Critical couplings of the well e^(−r) + r²e^(−2r), from Birman–Schwinger traces

In the continuum in three dimensions, H = −∇² − g v(r) (ħ = 1, mass ½), with v(r) = e^(−r) + r²e^(−2r). Bound states with ℓ = 0 appear at couplings g₁ < g₂ < …. Bound the first two from the sums Tₙ = Σⱼ gⱼ⁻ⁿ, then repeat for v multiplied by e^(−r) and for v multiplied by r.

Bounds are rounded outwards (lower ones down, upper ones up). Percentages come from the printed numbers.

At zero energy the reduced radial function obeys f″ = −g v f. Starting from f(∞) = 1, it is regular when the Jost function D(g) = f(0) vanishes. In f = Σ(−g)ⁿfₙ, with f₀ = 1, each fₙ₊₁ is v fₙ integrated twice from infinity. With D = Σ(−g)ⁿdₙ:

v f₀ = e^(−r) + r²e^(−2r)
f₁ = e^(−r) + (3/8 + r/2 + r²/4)e^(−2r)
d₁ = 1 + 3/8 = 11/8 = 1.375
v f₁ = e^(−2r) + (3/8 + r/2 + 5r²/4)e^(−3r) + (3r²/8 + r³/2 + r⁴/4)e^(−4r)
f₂ = e^(−2r)/4 + (37/216 + 13r/54 + 5r²/36)e^(−3r) + (57/2048 + 21r/256 + 27r²/256 + r³/16 + r⁴/64)e^(−4r)
d₂ = 1/4 + 37/216 + 57/2048 = 24835/55296 ≈ 0.4491283
d₃ ≈ 0.06458075, d₄ ≈ 0.005208494, d₅ ≈ 0.0002685666

Decimals are shown rounded, and later steps use unrounded values. D is the determinant Π(1 − g/gⱼ) of a positive kernel, so T₁ = d₁, T₂ = d₁T₁ − 2d₂, and so on by Newton's identities:

T₂ = 121/64 − 24835/27648 = 27437/27648 ≈ 0.9923683
T₃ = 301807/221184 − 273185/442368 + 2410463503/12441600000 ≈ 0.9406973
T₄ ≈ 1.29345874 − 0.44570074 + 0.08879853 − 0.02083398 ≈ 0.9157226
T₅ ≈ 0.8948938

Positivity means Tₙ^(−1/n) < g₁ < Tₙ₋₁/Tₙ. By Bonferroni's inequalities, the first zero of D cut off at order n is a lower bound for odd n and an upper one for even n. A validated node count gives 1.0224906 < g₁ < 1.0224907, and brackets give each printed bound's relative error, from the middle of that interval.

n | Tₙ^(−1/n) | Tₙ₋₁/Tₙ | zero at order n
1 | 0.72 (30%) | none | 0.72 (30%)
2 | 1.003 (1.9%) | 1.39 (36%) | 1.19 (16%)
3 | 1.0205 (0.19%) | 1.055 (3.2%) | 1.0143 (0.80%)
4 | 1.02225 (0.024%) | 1.0273 (0.47%) | 1.02295 (0.045%)
5 | 1.022458 (0.0032%) | 1.02328 (0.077%) | 1.022473 (0.0017%)

Four traces also define a 2×2 Ritz problem, (T₁ − gT₂)(T₃ − gT₄) = (T₂ − gT₃)², or g² − 13.66763g + 12.95669 = 0. Its roots G₁ ≈ 1.024827 and G₂ ≈ 12.643 give g₁ ≤ 1.0249, 2.0 times closer than T₃/T₄, and g₂ ≤ 12.65. Taking G₂⁻⁴ ≈ 0.0000391 out of T₄ raises that trace's bound from 1.022254 to g₁ ≥ 1.022265, which removes 4.6% of its error. Taking G₁⁻² ≈ 0.95214 out of T₂ gives g₂ ≥ 4.98, which is 16% below the node count's g₂ ≈ 5.9067.

For v multiplied by e^(−r):
v f₀ = e^(−2r) + r²e^(−3r)
f₁ = e^(−2r)/4 + (2/27 + 4r/27 + r²/9)e^(−3r)
d₁ = 1/4 + 2/27 = 35/108 ≈ 0.3240741
v f₁ = e^(−4r)/4 + (2/27 + 4r/27 + 13r²/36)e^(−5r) + (2r²/27 + 4r³/27 + r⁴/9)e^(−6r)
f₂ = e^(−4r)/64 + (11/1250 + 59r/3375 + 13r²/900)e^(−5r) + (19/17496 + 7r/1458 + r²/108 + 2r³/243 + r⁴/324)e^(−6r)
d₂ = 1/64 + 11/1250 + 19/17496 = 2231699/87480000 ≈ 0.02551096
d₃ ≈ 0.0008863637, d₄ ≈ 0.00001727541
T₂ = 1225/11664 − 2231699/43740000 = 2362051/43740000 ≈ 0.05400208
T₃ ≈ 0.01750067 − 0.008267442 + 0.002659091 ≈ 0.01189232
T₄ ≈ 0.003853994 − 0.001377645 + 0.0002872475 − 0.00006910164 ≈ 0.002694495
Then g² − 56.60584g + 229.7918 = 0, so 4.3892 ≤ g₁ ≤ 4.402 and, from T₂, 20.4 ≤ g₂ ≤ 52.3.

For v multiplied by r:
v f₀ = r e^(−r) + r³e^(−2r)
f₁ = (2 + r)e^(−r) + (3/4 + 9r/8 + 3r²/4 + r³/4)e^(−2r)
d₁ = 2 + 3/4 = 11/4 = 2.75
v f₁ = (2r + r²)e^(−2r) + (3r/4 + 9r²/8 + 11r³/4 + 5r⁴/4)e^(−3r) + (3r³/4 + 9r⁴/8 + 3r⁵/4 + r⁶/4)e^(−4r)
f₂ = (7/8 + r + r²/4)e^(−2r) + (599/972 + 439r/324 + 31r²/24 + 73r³/108 + 5r⁴/36)e^(−3r) + (1683/16384 + 171r/512 + 1053r²/2048 + 123r³/256 + 141r⁴/512 + 3r⁵/32 + r⁶/64)e^(−4r)
d₂ = 7/8 + 599/972 + 1683/16384 = 6346121/3981312 ≈ 1.593977
d₃ ≈ 0.3925158, d₄ ≈ 0.05328014
T₂ = 121/16 − 6346121/1990656 = 8708215/1990656 ≈ 4.374545
T₃ = 95790365/7962624 − 69807331/15925248 + 21975858844397/18662400000000 ≈ 8.824109
T₄ ≈ 24.26630 − 6.972926 + 1.079418 − 0.2131206 ≈ 18.15967
Then g² − 7.196649g + 3.256087 = 0, so 0.484424 ≤ g₁ ≤ 0.48516 and, from T₂, 2.81 ≤ g₂ ≤ 6.72.

In these two cases node counts give g₁ ≈ 4.3904 and 0.484480, and g₂ ≈ 24.273 and 3.2766, so g₂/g₁ goes from 5.78 to 5.53 and 6.76. Bargmann's 1/T₁ now falls short of g₁ by 30% and 25%, and T₂^(−1/2) by 2.0% and 1.3%.